Ground-state bootstrap of a soft mode with three components

On the whole of ℝ³, with ħ = 1, H = ½(p_x² + p_y² + p_z²) + V and
  V = (x² + y² + z²) + 0.1(x² + y² + z²)² + 2(x²y² + x²z² + y²z²).
Bound the ground energy E₀ on both sides.

Bounds, including derived ones, are rounded outwards (lower ones down, upper ones up). Widths and growth factors come from the printed numbers, and keep two significant digits.

Expanded, V = 0.1x⁴ + 2.2x²y² + 2.2x²z² + 0.1y⁴ + 2.2y²z² + 0.1z⁴ + x² + y² + z². The ground state is invariant under z → −z, y → −y, x → −x, (y, z) → (z, y) and (x, y) → (y, x). The partial derivatives of V are
  V_x = 0.4x³ + 4.4xy² + 4.4xz² + 2x
  V_y = 4.4x²y + 0.4y³ + 4.4yz² + 2y
  V_z = 4.4x²z + 4.4y²z + 0.4z³ + 2z
Stationarity, ⟨[H, O]⟩ = 0, gives
  O = xp_x: ⟨p_x²⟩ = 0.4⟨x⁴⟩ + 4.4⟨x²y²⟩ + 4.4⟨x²z²⟩ + 2⟨x²⟩
So E₀ = ⟨ε⟩, with ε = 0.3x⁴ + 6.6x²y² + 6.6x²z² + 0.3y⁴ + 6.6y²z² + 0.3z⁴ + 2x² + 2y² + 2z².

Every state has ⟨O†O⟩ ≥ 0, and the ground state also has ⟨O†[H, O]⟩ ≥ 0, as O cannot lower its energy. For O = ∂_x + W, with a polynomial W, these are ⟨P⟩ ≥ 0 and ⟨N⟩ ≥ 0, where
  P = xV_x + W² − W_x, N = ½V_xx − 2WV_x + 0.5|∇W|², and likewise in the other variables.

From below:
  O = ∂_x + 1.5x: P₁ = 0.4x⁴ + 4.4x²y² + 4.4x²z² + 4.25x² − 1.5
  O = ∂_y + 1.5y: P₂ = 4.4x²y² + 0.4y⁴ + 4.4y²z² + 4.25y² − 1.5
  O = ∂_z + 1.5z: P₃ = 4.4x²z² + 4.4y²z² + 0.4z⁴ + 4.25z² − 1.5
  ε − 0.5P₁ − 0.5P₂ − 0.5P₃ = 0.1x⁴ + 2.2x²y² + 2.2x²z² + 0.1y⁴ + 2.2y²z² + 0.1z⁴ − 0.125x² − 0.125y² − 0.125z² + 2.25
This equals 2.2 + 2.02x²y² + 2.02x²z² + 2.02y²z² + vᵀGv, where the positive pivots of G's Gaussian elimination show that it is a sum of squares:
  v = (z², y², x², 1), G = [0.1, 0.09, 0.09, −0.0625; 0.09, 0.1, 0.09, −0.0625; 0.09, 0.09, 0.1, −0.0625; −0.0625, −0.0625, −0.0625, 0.05], pivots ≈ 0.10, 0.019, 0.015, 0.0081
Hence E₀ ≥ 2.2.

From above:
  O = ∂_x + 2.7x: N₄ = −2.16x⁴ − 23.76x²y² − 23.76x²z² − 10.2x² + 2.2y² + 2.2z² + 4.645
  O = ∂_y + 2.7y: N₅ = −23.76x²y² − 2.16y⁴ − 23.76y²z² + 2.2x² − 10.2y² + 2.2z² + 4.645
  O = ∂_z + 2.7z: N₆ = −23.76x²z² − 23.76y²z² − 2.16z⁴ + 2.2x² + 2.2y² − 10.2z² + 4.645
  −ε − 0.24N₄ − 0.24N₅ − 0.24N₆ = 0.2184x⁴ + 4.8048x²y² + 4.8048x²z² + 0.2184y⁴ + 4.8048y²z² + 0.2184z⁴ − 0.608x² − 0.608y² − 0.608z² − 3.3444
This equals −3.8 + 4.38x²y² + 4.38x²z² + 4.38y²z² + vᵀGv:
  v = (z², y², x², 1), G = [0.2184, 0.2124, 0.2124, −0.304; 0.2124, 0.2184, 0.2124, −0.304; 0.2124, 0.2124, 0.2184, −0.304; −0.304, −0.304, −0.304, 0.4556], pivots ≈ 0.22, 0.012, 0.0090, 0.025
Hence E₀ ≤ 3.8.

Give weight 1 to x, y and z and weight 2 to each momentum. Both conditions, for all O up to a total weight, and stationarity, for products of two such O, form a semidefinite program in the moments. Its least and greatest ⟨H⟩ bound E₀, and its duals are checked exactly. The width between the bounds is relative to the zero-point energy, E₀ − min V ≈ 2.70.

constraints | free moments | lower | upper | width | seconds
⟨V⟩ with position moments only | 3 | 0 | none | — | 0.03
weight 2, without ⟨O†[H, O]⟩ ≥ 0 | 3 | 2.22 | none | — | 0.05
weight 2 (13 operators) | 3 | 2.22 | 3.77 | 0.57 | 0.08
weight 3 (32 operators) | 7 | 2.6933 | 2.728 | 0.013 | 0.2
weight 4 (71 operators) | 13 | 2.695562 | 2.69589 | 1.2×10⁻⁴ | 0.4
weight 5 (140 operators) | 22 | 2.69558562 | 2.69558639 | 2.9×10⁻⁷ | 1

Trial states give E₀ ≤ 2.7142 (Hartree product) and E₀ ≤ 2.69558573 (24 oscillator states a variable). The bootstrap's upper bound passes the first at weight 4.

With constraints left out at weight 4, each bound's distance from the opposite end of the best interval, [2.69558562, 2.69558573], grows by the factor in brackets:

restriction | lower | upper
momenta appear in no product | 2.6887 (×290) | 3.40 (×2300)
no product of two momenta | 2.69535 (×9.9) | 2.69591 (×1.1)
no O above weight 2 mixes three variables | 2.695559 (×1.1) | 2.6969 (×4.3)
⟨O†[H, O]⟩ ≥ 0 only to weight 3, stationarity kept | 2.6933 (×96) | 2.728 (×110)
⟨O†O⟩ only to weight 3 | 2.6933 (×96) | 2.7024 (×22)

The same constraints bound other means. The further columns are uncertified.

mean of | certified at weight 4 | a loose optimum at weight 2, without ⟨O†[H, O]⟩ ≥ 0 | Hartree product state
x² | [0.24384, 0.24403] | 0.32 | 0.24
x²y² | [0.05405, 0.05414] | 0 within 10⁻⁴ | 0.057
x⁴ | [0.17877, 0.17912] | 0.31 | 0.17
p_x² | [1.03534, 1.03560] | 0.77 | 1.05

The covariance of x² and y² is in [−0.00551, −0.00531], so they are anticorrelated. The variance of x is at least 0.243, so the dipole sum rule makes its polarizability at least 4 × 0.243² ≥ 0.236. The harmonic approximation min V + ½Σω, with min V ≈ 0 and ω ≈ 1.41, 1.41, 1.41, gives 2.115, which is provably too low.